Spectral gap of a quantum graph with 13 vertices and 17 wires

The wires are CD, CI, FI, HK of length 1; AK, BC, BL, DK, EG, GJ, GM of length 2; AB, AF, CE, DF, EH, HI of length 3. The Hamiltonian is −d²/dx², with ψ continuous and outgoing slopes that add up to zero at each vertex, so λ₁ = 0. Bound the gap λ₂. Then enclose the next levels.

Bounds are rounded outwards (lower ones down, upper ones up). Percentages and ratios come from the printed bounds.

Cutting BL, EG, GJ or GM disconnects the graph, so rearrangement compares it only with an interval of the same length 36 (Nicaise): λ₂ ≥ π²/1296 ≥ 0.00761.

From above, take ψ linear on each wire, with A = −3, B = −3, C = −2, D = −2, E = 3, F = −2, G = 8, H = −1, I = −2, J = 9, K = −2, L = −3, M = 9.

wire | ℓ | ∫ψ′² | ∫ψ | ∫ψ²
AB | 3 | 0 | −9 | 27
AF | 3 | 1/3 | −15/2 | 19
AK | 2 | 1/2 | −5 | 38/3
BC | 2 | 1/2 | −5 | 38/3
BL | 2 | 0 | −6 | 18
CD | 1 | 0 | −2 | 4
CE | 3 | 25/3 | 3/2 | 7
CI | 1 | 0 | −2 | 4
DF | 3 | 0 | −6 | 12
DK | 2 | 0 | −4 | 8
EG | 2 | 25/2 | 11 | 194/3
EH | 3 | 16/3 | 3 | 7
FI | 1 | 0 | −2 | 4
GJ | 2 | 1/2 | 17 | 434/3
GM | 2 | 1/2 | 17 | 434/3
HI | 3 | 1/3 | −9/2 | 7
HK | 1 | 1 | −3/2 | 7/3
all | 36 | 179/6 | −5 | 1496/3

With its mean removed, λ₂ ≤ (179/6)/(1496/3 − (−5)²/36) = 1074/17927 ≤ 0.05991.

On all such functions, ∫ψ′² − 0.057∫ψ² has the diagonal (1.015, 1.200, 2.700, 1.719, 1.015, 1.534, 1.386, 1.534, 2.238, 0.462, 1.905, 0.462, 0.462) and the off-diagonals −1.0095 for ℓ = 1, −0.519 for ℓ = 2 and −0.3618 for ℓ = 3. Of its pivots 1.01, 1.07, 2.45, 1.30, 0.944, 1.27, 1.10, 1.36, 0.383, 0.186, −2.61, 0.332, 0.0076, one is negative, so these functions' gap exceeds 0.057. The rest of a general ψ vanishes at the vertices, adds its energy without a cross term, and costs at least π²/9. By Cauchy–Schwarz, 1/λ₂ ≤ 1/0.057 + 9/π², so λ₂ ≥ 0.05418. Dividing the wires into equal elements, the same two arguments give:

length | nodes | lower | upper | width/upper | time
1 | 32 | 0.05693 | 0.05727 | 0.59% | 1 ms
1/2 | 68 | 0.056978 | 0.057061 | 0.15% | 4 ms
1/4 | 140 | 0.056989 | 0.057010 | 0.037% | 10 ms
1/8 | 284 | 0.0569919 | 0.0569972 | 0.0093% | 50 ms

On a wire of length ℓ, a solution of energy k² is fixed by its end values, which allows an exact count. The number of levels below k² is Σ⌊kℓ/π⌋ plus the number of negative Gaussian pivots of the vertex matrix with diagonal Σ cot kℓ and off-diagonals −1/sin kℓ.

Here every kℓ is below π, so only the pivots count.

k | pivots, A to M | count
0.23873 | 4.23, 4.47, 10.2, 5.44, 3.93, 5.28, 4.59, 5.66, 1.51, 0.757, −12.5, 1.37, 2.4×10⁻⁵ | 1
0.23874 | 4.23, 4.47, 10.2, 5.44, 3.93, 5.28, 4.59, 5.66, 1.51, 0.757, −12.5, 1.37, −0.00010 | 2

The count alone gives 0.0569920 ≤ λ₂ ≤ 0.0569968, and its lower bound is 7.5 times the first one.

The same count encloses the next levels, here beside Friedlander's lower bound (nπ/72)² and the levels ((n − 1)π/36)² of an interval, which are no bound in general.

n | Friedlander | interval | lower | upper
3 | 0.0171 | 0.0305 | 0.1799 | 0.1800
4 | 0.0304 | 0.0685 | 0.2921 | 0.2922
5 | 0.0475 | 0.122 | 0.3453 | 0.3454
6 | 0.0685 | 0.190 | 0.4794 | 0.4795
7 | 0.0932 | 0.274 | 0.5802 | 0.5803
8 | 0.121 | 0.373 | 0.6168 | 0.6169
9 | 0.154 | 0.487 | 0.7160 | 0.7161
10 | 0.190 | 0.617 | 0.9503 | 0.9504
11 | 0.230 | 0.762 | 1.225 | 1.226
12 | 0.274 | 0.921 | 1.415 | 1.416